A one-dimensional cluster A₆B with contact forces

The real line holds six bosons A of mass 5 and one particle B of mass 2. H = Σpᵢ²/2mᵢ + Σgᵢⱼδ(xᵢ − xⱼ) over 21 pairs (ħ = 1), where g(AA) = −1 and g(AB) = −4. Is A₆B stable, and where is the bottom E of its spectrum?

Decimal bounds, including those on the margin of stability, are rounded outwards (lower ones down, upper ones up). Percentages come from the printed bounds.

A pair of reduced mass μ has the cusp exp(−κ|x|), with κ = −μg: κ(AA) = 1 × 5/2 = 5/2 and κ(AB) = 4 × 10/7 = 40/7. So A₂ is bound at −½ × 5/2 × 1 = −5/4 and AB is bound at −½ × 40/7 × 4 = −80/7.

Hall–Post: the internal kinetic energy is the sum of the pairs' relative ones with weights (mᵢ + mⱼ)/32, and each weight divides that pair's energy. That gives E ≥ −15 × (5/4)/(5/16) − 6 × (80/7)/(7/32) = −18300/49 ≥ −373.4694.

Barta: E is at least the least Hψ/ψ of any positive ψ. The product ψ of the 21 cusps cancels every δ, and decays in each gap at the rate a = Σκ of the pairs spanning it. With vᵢ = −∂ᵢ ln ψ/mᵢ, the four orderings up to reflection have
ordering | a | v | Hψ/ψ = −Σ½mv² | probability
AAAAAAB | 255/14, 220/7, 555/14, 300/7, 575/14, 240/7 | −51/14, −37/14, −23/14, −9/14, 5/14, 19/14, 120/7 | −13005/392 − 6845/392 − 2645/392 − 405/392 − 125/392 − 1805/392 − 14400/49 = −70015/196 | 0.1499
AAAAABA | 255/14, 220/7, 555/14, 300/7, 575/14, 255/14 | −51/14, −37/14, −23/14, −9/14, 5/14, 80/7, 51/14 | −13005/392 − 6845/392 − 2645/392 − 405/392 − 125/392 − 6400/49 − 13005/392 = −43615/196 | 0.2821
AAAABAA | 255/14, 220/7, 555/14, 300/7, 220/7, 255/14 | −51/14, −37/14, −23/14, −9/14, 40/7, 37/14, 51/14 | −13005/392 − 6845/392 − 2645/392 − 405/392 − 1600/49 − 6845/392 − 13005/392 = −27775/196 | 0.3687
AAABAAA | 255/14, 220/7, 555/14, 555/14, 220/7, 255/14 | −51/14, −37/14, −23/14, 0, 23/14, 37/14, 51/14 | −13005/392 − 6845/392 − 2645/392 − 2645/392 − 6845/392 − 13005/392 = −22495/196 | 0.1993
The least value, in AAAAAAB, proves E ≥ −70015/196 ≥ −357.2194. The probabilities go as 1/Πa, halved for AAABAAA with no separate mirror image, and averaging with their unrounded values gives E ≤ −9955/52 ≤ −191.4423.

The v need not be a gradient. Squaring ∂ᵢ + mᵢvᵢ proves E ≥ −max Σ½mv² whenever the separation speeds of two neighbours, before and after their exchange, add up to at least −2g: 2 for AA and 8 for AB. The optimum rounds to this, with v reversed and negated in mirror images.
ordering | v | Σ½mv²
AAAAAAB | −3.33, −2.33, −1.33, −0.33, 0.67, 1.67, 12.45 | 209.086
AAAAABA | −3.77, −2.77, −1.77, −0.77, 0.23, 8.3, 5.52 | 209.22725
AAAABAA | −4.21, −3.21, −2.21, −1.21, 4.15, 4.08, 5.08 | 209.2955
AAABAAA | −4.64, −3.64, −2.64, 0, 2.64, 3.64, 4.64 | 208.744
In AAAAAAB, for instance, AA has 2 × 1 = 2 and AB has 10.78 − 2.78 = 8 with AAAAABA. Hence E ≥ −209.2955.

For an upper bound, let the rate in a gap depend freely on the two groups that it separates: a = 21.7 for A–A₅B, 26.7 for B–A₆, 36.7 for A₂–A₄B, 39.6 for AB–A₅, 44.7 for A₃–A₃B and 45.6 for A₂B–A₄.
ordering | probability | v | Σ½mv² | contacts Σga
AAAAAAB | 0.2361 | −4.34, −3, −1.6, −0.18, 1.2, 2.58, 13.35 | 274.5 | −21.7 − 36.7 − 44.7 − 45.6 − 39.6 − 106.8 = −295.1
AAAAABA | 0.2905 | −4.34, −3, −1.6, −0.18, 1.2, 8.95, 4.34 | 206.9 | −21.7 − 36.7 − 44.7 − 45.6 − 158.4 − 86.8 = −393.9
AAAABAA | 0.3135 | −4.34, −3, −1.6, −0.18, 4.45, 3, 4.34 | 165.5 | −21.7 − 36.7 − 44.7 − 182.4 − 146.8 − 21.7 = −454
AAABAAA | 0.1599 | −4.34, −3, −1.6, 0, 1.6, 3, 4.34 | 152.0 | −21.7 − 36.7 − 178.8 − 178.8 − 36.7 − 21.7 = −474.4
The unrounded entries give E ≤ −201.1966, and sums of 3, 8 and 24 such functions, which lack in–out correlation between identical particles, give −201.4855, −201.8181 and −202.0341 (1.2 s).

Against E ≤ −202.0341, relative gaps are 85% for Hall–Post, 77% for Barta and 3.5% for the unrounded v, whose bound is −209.1367 (20 ms). Uncertified, the optimum's multipliers (and the trial state) give probability 0.272 (0.310) to AAAABAA, 0.282 (0.291) to AAAAABA and 0.312 (0.243) to AAAAAAB, the trial state's three likeliest orderings, while ⟨δ⟩ is 9.26 (9.64) for AA and 11.64 (10.79) for AB.

The same bound on the fragments gives thresholds of at least −147.6537 for A + A₅B, at least −99.5462 for A₂ + A₄B, at least −64.8739 for A₃ + A₃B, −175/4 for B + A₆, at least −43.7500 for A₂B + A₄ and −255/7 for AB + A₅. So A₆B is stable, by at least 54.3804, or about 27% of |E|.